H₅⁴⁺ as an irregular cluster: a lower bound from the local energy, built term by term

An electron moves around these fixed nuclei, with positions (x, y, z) in bohr:
  1: charge 1 at (−0.1, 0, −0.2)
  2: charge 1 at (1.2, −0.4, −0.2)
  3: charge 1 at (−0.9, −0.7, −0.2)
  4: charge 1 at (0, 0.1, 0.8)
  5: charge 1 at (−0.2, 1, −0.2)
E is the ground-state energy. In atomic units, without the constant repulsion between the nuclei, H = −∇²/2 + V, where V is the sum over the nuclei of −(charge)/(distance from the nucleus). Write Δ for ∇².
A variational calculation with many Gaussians gives E ≈ −3.8565 (computed). The task is to prove a lower bound without a basis set.

Terms that are alike share a coefficient, and are written as sums:
  Σ is over all the nuclei
  Σ_A is over nucleus 1
  Σ_B is over nucleus 2
  Σ_C is over nucleus 3
  Σ_D is over nucleus 4
  Σ_F is over nucleus 5
  Σ_K is over the pair (1, 4), 1.0 apart
  Σ_M is over the pair (1, 3), 1.1 apart
  Σ_N is over the pair (1, 2), 1.4 apart
  Σ_O is over the pair (4, 5), 1.4 apart
  Σ_U is over the triple (1, 2, 4)
Inside a sum, a, b and d are the electron's distances from the first, second and third nucleus. So |∇a| = 1 and Δa = 2/a, and c = ∇a·∇b is the cosine of the angle between the directions to the two nuclei. Also r² = x² + y² + z².

The local energy of φ = exp(−S) is
  W = Hφ/φ = V + ΔS/2 − |∇S|²/2.
For any state ψ, integration by parts gives ⟨ψ|H − W|ψ⟩ = ∫|∇ψ − ψ∇φ/φ|²/2 ≥ 0, so E ≥ inf W (Barta's inequality). Here S must be finite inside the region. It may have cusps, but no kink across a surface, which would add a delta function to W. W is concave in the coefficients of S, so optimizing them is a convex problem with one constraint for each configuration, and only a few constraints are active. Adding a multiple of f to S changes W at the rate Δf/2 − ∇S·∇f. It can raise the best bound by at most its coefficient times the sum of these rates, weighted by the active constraints' Lagrange multipliers. Limits are for ε → 0⁺. Where W diverges, the constraint is that its leading coefficient is not negative, and the rates are those of that coefficient. The rates use the printed coefficients. Multipliers and optimized values are only computed. The multipliers add up to 1, apart from those where W diverges, and negligible ones are left out. “Proved” means that W ≥ the bound was verified for all configurations by interval arithmetic on boxes, with 1/r as a coordinate far away, and with each pole bounded through its coefficient. Proved bounds are rounded down, and the gaps and their percentages come from the bounds and E as printed.

Start with S = α Σ_A(a) + β Σ_B(a) + γ Σ_C(a) + δ Σ_D(a) + η Σ_F(a), a product of orbitals on all the nuclei. W's poles at the nuclei must not be negative, so α ≥ 1, β ≥ 1, γ ≥ 1, δ ≥ 1 and η ≥ 1. But far away all the ∇a are parallel, so |∇S|² tends to at least 25, and the best bound is only −25/2. S needs each cusp only near its own nucleus.

Each new term comes from a scan of simple ones, with additive constants sized from the variational calculation. Every candidate in turn is added, with all the coefficients roughly optimized, and one is picked by how close its bound comes to the computed E, with a penalty for a long formula. The other candidates shown are sampled afterwards, favouring those that gain, but leaving out any that beat it or nearly tie. Pairs of the candidates shown are tried too, though some may be skipped. A pair is kept only if it looks clearly better than those tried that include the term picked and have no tiny coefficient. The search also tries dropping a term that it added earlier. These tries are reported only when they are adopted.

Round 1. About 400 candidates are tried for a term ζf, including these:
  f = Σ_U(ln(a² + b² + d²)).
  f = Σ_K(ab/(0.3 + a + b)), Δf = Σ_K(2a/(b(0.3 + a + b)) + 2b/(a(0.3 + a + b)) + 2c/(0.3 + a + b) − 2a(2 + c)/(0.3 + a + b)² − 2b(2 + c)/(0.3 + a + b)² + 4ab(1 + c)/(0.3 + a + b)³).
  f = Σ_K(1/(0.5 + ab)), Δf = Σ_K(−2a/(b(0.5 + ab)²) − 2b/(a(0.5 + ab)²) − 2c/(0.5 + ab)² + 2a²/(0.5 + ab)³ + 2b²/(0.5 + ab)³ + 4abc/(0.5 + ab)³).
  f = x²y²/(0.5 + r²)², Δf = 2x²/(0.5 + r²)² + 2y²/(0.5 + r²)² − 44x²y²/(0.5 + r²)³ + 24r²x²y²/(0.5 + r²)⁴.
  f = ln(Σ(exp(−2a))), for which, with m for the sum, ∇m = Σ((−2 exp(−2a))∇a), Δm = Σ((4 − 4/a) exp(−2a)) and Δf = Δm/m − |∇m|²/m².
With all the coefficients optimized again:
  f | best ζ | bound
  Σ_U(ln(a² + b² + d²)) | no gain (meaning under about 1% of what is left to gain)
  Σ_K(ab/(0.3 + a + b)) | 1.9 | −5.79
  Σ_K(1/(0.5 + ab)) | −0.75 | −6.18
  x²y²/(0.5 + r²)² | no gain
  ln(Σ(exp(−2a))) | −0.48 | −3.99
Keep ln(Σ(exp(−2a))), so that S = α Σ_A(a) + β Σ_B(a) + γ Σ_C(a) + δ Σ_D(a) + η Σ_F(a) + ζ ln(Σ(exp(−2a))).
With ζ = −0.47, η = 0.3, δ = 0.29, γ = 0.27, β = 0.21 and α = 0.37, E ≥ −4.003 is proved, which leaves a gap of 0.15 to the computed E.
At the optimum, the active constraints are:
  (1) (−0.35, 0.05, −0.59), 0.47 from nucleus 1: multiplier 0.49
  (2) (0.5, 0.5, 0.3), 0.81 from nucleus 4: multiplier 0.26
  (3) (0.02, 0.12, 1.04), 0.24 from nucleus 4: multiplier 0.16
  (4) (0.1, −0.56, 0.26), 0.75 from nucleus 1: multiplier 0.09

Round 2. About 340 candidates are tried for a term κf, including these:
  f = Σ_N(1/(0.5 + ab)), Δf = Σ_N(−2a/(b(0.5 + ab)²) − 2b/(a(0.5 + ab)²) − 2c/(0.5 + ab)² + 2a²/(0.5 + ab)³ + 2b²/(0.5 + ab)³ + 4abc/(0.5 + ab)³).
  f = Σ_N(1/(a² + b²)), Δf = Σ_N(−12/(a² + b²)² + 8a²/(a² + b²)³ + 8b²/(a² + b²)³ + 16abc/(a² + b²)³).
  f = (x³ − 3xy²)/(2 + r²)³, Δf = −54x³/(2 + r²)⁴ + 162xy²/(2 + r²)⁴ + 48r²x³/(2 + r²)⁵ − 144r²xy²/(2 + r²)⁵.
  f = Σ_N(1/(2 + ab)), Δf = Σ_N(−2a/(b(2 + ab)²) − 2b/(a(2 + ab)²) − 2c/(2 + ab)² + 2a²/(2 + ab)³ + 2b²/(2 + ab)³ + 4abc/(2 + ab)³).
  f = Σ_B(ln(3 + a)), Δf = Σ_B(2/(a(3 + a)) − 1/(3 + a)²).
  f = ln(Σ(a)), for which, with m for the sum, ∇m = Σ((1)∇a), Δm = Σ(2/a) and Δf = Δm/m − |∇m|²/m².
With all the coefficients optimized again:
  f | rates at (1), (2), (3), (4) | weighted sum | best κ | bound
  Σ_N(1/(0.5 + ab)) | 1.0, 0.49, 0.75, 0.43 | 0.78 | 0.0056 | −3.995
  Σ_N(1/(a² + b²)) | 0.46, 0.32, 0.48, 0.086 | 0.39 | 0.0066 | −3.996
  (x³ − 3xy²)/(2 + r²)³ | 0.031, 0.15, 0.00037, 0.11 | 0.064 | no gain
  Σ_N(1/(2 + ab)) | −0.0052, 0.049, 0.26, 0.0065 | 0.052 | 0.16 | −3.993
  Σ_B(ln(3 + a)) | −0.096, 0.14, −0.20, 0.17 | −0.027 | −0.43 | −3.992
  ln(Σ(a)) | −0.075, −0.11, −0.56, 0.054 | −0.15 | −0.26 | −3.968
Keep ln(Σ(a)), so that S = α Σ_A(a) + β Σ_B(a) + γ Σ_C(a) + δ Σ_D(a) + η Σ_F(a) + ζ ln(Σ(exp(−2a))) + κ ln(Σ(a)).
With κ = −0.26, ζ = −0.46, η = 0.34, δ = 0.346, γ = 0.31, β = 0.254 and α = 0.435, E ≥ −3.972 is proved, which leaves a gap of 0.12.
At the optimum, the active constraints are:
  (1) (0.31, 0.21, 0.12), 0.56 from nucleus 1: multiplier 0.38
  (2) (−0.36, −0.17, −0.45), 0.40 from nucleus 1: multiplier 0.21
  (3) (−0.09, 0.93, 0.73), 0.84 from nucleus 4: multiplier 0.19
  (4) (−1.14, −0.92, −0.27), 0.33 from nucleus 3: multiplier 0.16
  (5) (−0.25, 1.35, −0.27), 0.36 from nucleus 5: multiplier 0.03
  (6) (0, 0.1, 1.1), 0.30 from nucleus 4: multiplier 0.03

Round 3. About 330 candidates are tried for a term νf, including these:
  f = Σ_U(abd/(a + b + d)³).
  f = Σ_M((a − b)²/(a + b)²), Δf = Σ_M(4(a − b)/(a(a + b)²) − 4(a − b)/(b(a + b)²) + 4(1 − c)/(a + b)² − 4(a − b)²/(a(a + b)³) − 4(a − b)²/(b(a + b)³) + 12(1 + c)(a − b)²/(a + b)⁴).
  f = Σ_K((a − b)²/(a + b)²), Δf = Σ_K(4(a − b)/(a(a + b)²) − 4(a − b)/(b(a + b)²) + 4(1 − c)/(a + b)² − 4(a − b)²/(a(a + b)³) − 4(a − b)²/(b(a + b)³) + 12(1 + c)(a − b)²/(a + b)⁴).
  f = Σ_O(ln(0.2 + (a − b)²)), Δf = Σ_O(4(a − b)/(a(0.2 + (a − b)²)) − 4(a − b)/(b(0.2 + (a − b)²)) + 4(1 − c)/(0.2 + (a − b)²) + 8(a − b)²(c − 1)/(0.2 + (a − b)²)²).
  f = Σ_O(a/(0.3 + b)), Δf = Σ_O(2/(a(0.3 + b)) − 2a/(b(0.3 + b)²) − 2c/(0.3 + b)² + 2a/(0.3 + b)³).
  f = 1/(2 + r²), Δf = 8r²/(2 + r²)³ − 6/(2 + r²)².
With all the coefficients optimized again:
  f | rates at (1), (2), (3), (4), (5), (6) | weighted sum | best ν | bound
  Σ_U(abd/(a + b + d)³) | −0.072, 0.0032, −0.010, −0.0083, −0.0088, 0.0097 | −0.030 | −0.30 | −3.960
  Σ_M((a − b)²/(a + b)²) | −0.0052, 2.1, 0.12, 0.33, 0.15, 0.14 | 0.52 | 0.0054 | −3.966
  Σ_K((a − b)²/(a + b)²) | 1.4, −0.11, 0.12, 0.092, 0.084, −0.040 | 0.55 | 0.0057 | −3.965
  Σ_O(ln(0.2 + (a − b)²)) | 4.5, 3.8, 10, 0.60, −2.7, −3.3 | 4.3 | no gain
  Σ_O(a/(0.3 + b)) | 0.98, −0.24, 0.45, −0.14, −0.16, 0.52 | 0.40 | no gain
  1/(2 + r²) | −0.41, −0.13, 0.27, 0.34, 0.35, 0.32 | −0.057 | −0.31 | −3.955
Keep 1/(2 + r²), so that S = α Σ_A(a) + β Σ_B(a) + γ Σ_C(a) + δ Σ_D(a) + η Σ_F(a) + ζ ln(Σ(exp(−2a))) + κ ln(Σ(a)) + ν/(2 + r²).
With ν = −0.3, κ = −0.5, ζ = −0.466, η = 0.35, δ = 0.362, γ = 0.314, β = 0.252 and α = 0.48, E ≥ −3.96 is proved, which leaves a gap of 0.10.
The search went further, but those steps are left out, as each gained little or was not proved.

In all, S = 0.48 Σ_A(a) + 0.252 Σ_B(a) + 0.314 Σ_C(a) + 0.362 Σ_D(a) + 0.35 Σ_F(a) − 0.466 ln(Σ(exp(−2a))) − 0.5 ln(Σ(a)) − 0.3/(2 + r²)
gives E ≥ −3.96. The gap is 2.7% of the binding energy, −E.